A copper complex with 17 nuclei, in a field

An electron spin 1/2 has H = 400 Sᶻ + Σ A S·I (model values, MHz) with 4 × ¹⁴N (I = 1, A = 40), 4 × ³⁵Cl (I = 3/2, A = 6), 8 × ¹⁴N (I = 1, A = −8) and 1 × ⁶³Cu (I = 3/2, A = −60). Bound the lowest energy E at M = Sᶻ + Σ Iᶻ = −14, 0 and 10.

Bounds are rounded outwards (lower ones down, upper ones up), and the pieces' minima and the coefficients in Hψ/ψ are rounded down. Gains and percentages come from the printed bounds.

A star of bonds has no sign problem, so by Perron–Frobenius each group's total spin K is maximal in the lowest state, K = (4, 6, 8, 3/2). Give each a piece A S·K + βSᶻ − μm, with m = Sᶻ + Kᶻ. These sum to H − μM if Σβ = 400 + 3μ, and then E ≥ μM + the sum of their minima. Their lower Breit–Rabi levels are −A/4 − μm − ½√(A²(K+½)² + 2Aβm + β²), or AK/2 ± β/2 − μm in the stretched states m = ±(K+½). With μ = 0, β = (344, 56, 0, 0) gives E ≥ −258.524 − 47.198 − 32.000 − 45.000 = −382.722 at every M.

Barta's bound is E ≥ min Hψ/ψ for any ψ > 0, with the off-diagonal elements made negative. View a group as 2K qubits with n up, and take ψ = Π zⁿ. To the diagonal energy, flip-flops add −Σ|A|z(2K − n)/2 with the electron up, and −Σ|A|n/(2z) with it down.

M = −14. The basis state Sᶻ = −1/2, Kᶻ = (2, −6, −8, −3/2) gives E ≤ −(400 + 40×2 − 6×6 + 8×8 + 60×3/2)/2 = −299. With μ = −17.2 the minima are:
  A = 40, β = 441, at m = 3/2: −10 + 25.8 − ½√(180² + 52920 + 441²) ≥ −248.682
  A = 6, β = 26.4, at m = −11/2: −1.5 − 94.6 − ½√(39² − 1742.4 + 26.4²) ≥ −107.004
  A = −8, β = −69, at m = −17/2 (stretched): −32 + 34.5 − 146.2 ≥ −143.700
  A = −60, β = −50, at m = −1: 15 − 17.2 − ½√(120² − 6000 + 50²) ≥ −54.402
So E ≥ −248.682 − 107.004 − 143.700 − 54.402 + 240.8 = −312.988. With z = (2.59, 0.121, 0.126, 0.883), Hψ/ψ is at least:
  electron up, Σn = 5: −327.29 + 71.8n₁ + 3.363n₂ − 3.496n₃ − 3.51n₄, least at (0, 0, 2, 3): −344.812
  electron down, Σn = 6: −179 − 27.723n₁ − 27.794n₂ − 27.747n₃ − 3.976n₄, least at (0, 6, 0, 0): −345.764
So E ≥ −345.764 by Barta. Diagonalizing 126 states certifies [−312.9496, −312.9495], with ⟨Kᶻ⟩ ≈ (1.91, −5.99, −7.99, −1.47).

M = 0. The basis state Sᶻ = −1/2, Kᶻ = (4, 6, −8, −3/2) gives E ≤ −(400 + 40×4 + 6×6 + 8×8 + 60×3/2)/2 = −375. With μ = −2 the minima are:
  A = 40, β = 358.6, at m = 7/2: −10 + 7 − ½√(180² + 100408 + 358.6²) ≥ −258.638
  A = 6, β = 66.3, at m = 9/2: −1.5 + 9 − ½√(39² + 3580.2 + 66.3²) ≥ −41.226
  A = −8, β = −23.3, at m = −17/2 (stretched): −32 + 11.65 − 17 ≥ −37.350
  A = −60, β = −7.6, at m = −2 (stretched): −45 + 3.8 − 4 ≥ −45.200
So E ≥ −258.638 − 41.226 − 37.350 − 45.200 = −382.414. With z = (2.4, 2.4, 1, 1), Hψ/ψ is at least:
  electron up, Σn = 19: −445.4 + 68n₁ + 10.2n₂, least at (0, 0, 16, 3): −445.4
  electron down, Σn = 20: −179 − 28.334n₁ − 4.25n₂, least at (8, 12, 0, 0): −456.672
So E ≥ −456.672 by Barta. Diagonalizing 876 states certifies [−380.0045, −380.0044], with ⟨Kᶻ⟩ ≈ (3.98, 6.00, −7.99, −1.49).

M = 10. The basis state Sᶻ = −1/2, Kᶻ = (4, 6, 2, −3/2) gives E ≤ −(400 + 40×4 + 6×6 − 8×2 + 60×3/2)/2 = −335. With μ = 4 the minima are:
  A = 40, β = 173, at m = 7/2: −10 − 14 − ½√(180² + 48440 + 173²) ≥ −190.410
  A = 6, β = 24, at m = 11/2: −1.5 − 22 − ½√(39² + 1584 + 24²) ≥ −53.836
  A = −8, β = 197, at m = 3/2: 2 − 6 − ½√(68² − 4728 + 197²) ≥ −102.368
  A = −60, β = 18, at m = −2 (stretched): −45 − 9 + 8 ≥ −46.000
So E ≥ −190.410 − 53.836 − 102.368 − 46.000 + 40 = −352.614. With z = (2.56, 8.69, 8.26, 1.13), Hψ/ψ is at least:
  electron up, Σn = 29: −1173.78 + 71.2n₁ + 29.07n₂ + 29.04n₃ + 3.9n₄, least at (0, 10, 16, 3): −406.74
  electron down, Σn = 30: −179 − 27.813n₁ − 3.346n₂ + 3.515n₃ + 3.451n₄, least at (8, 12, 7, 3): −406.698
So E ≥ −406.74 by Barta. Diagonalizing 361 states certifies [−343.131, −343.130], with ⟨Kᶻ⟩ ≈ (3.95, 5.99, 2.02, −1.46).

Each bound's distance from the upper end of E's enclosure, relative to that end's gain below the basis state. The last two bounds optimize a log ψ that is quadratic in the n's:
M | gain | pieces | Barta | quadratic, lower | quadratic, upper
−14 | 13.9495 | 0.28% | 235% | −312.9517 (0.016%) | −312.9494 (<0.01%)
0 | 5.0044 | 48% | 1532% | −381.50 (30%) | −380.0028 (0.032%)
10 | 8.13 | 117% | 782% | −347.89 (59%) | −343.078 (0.64%)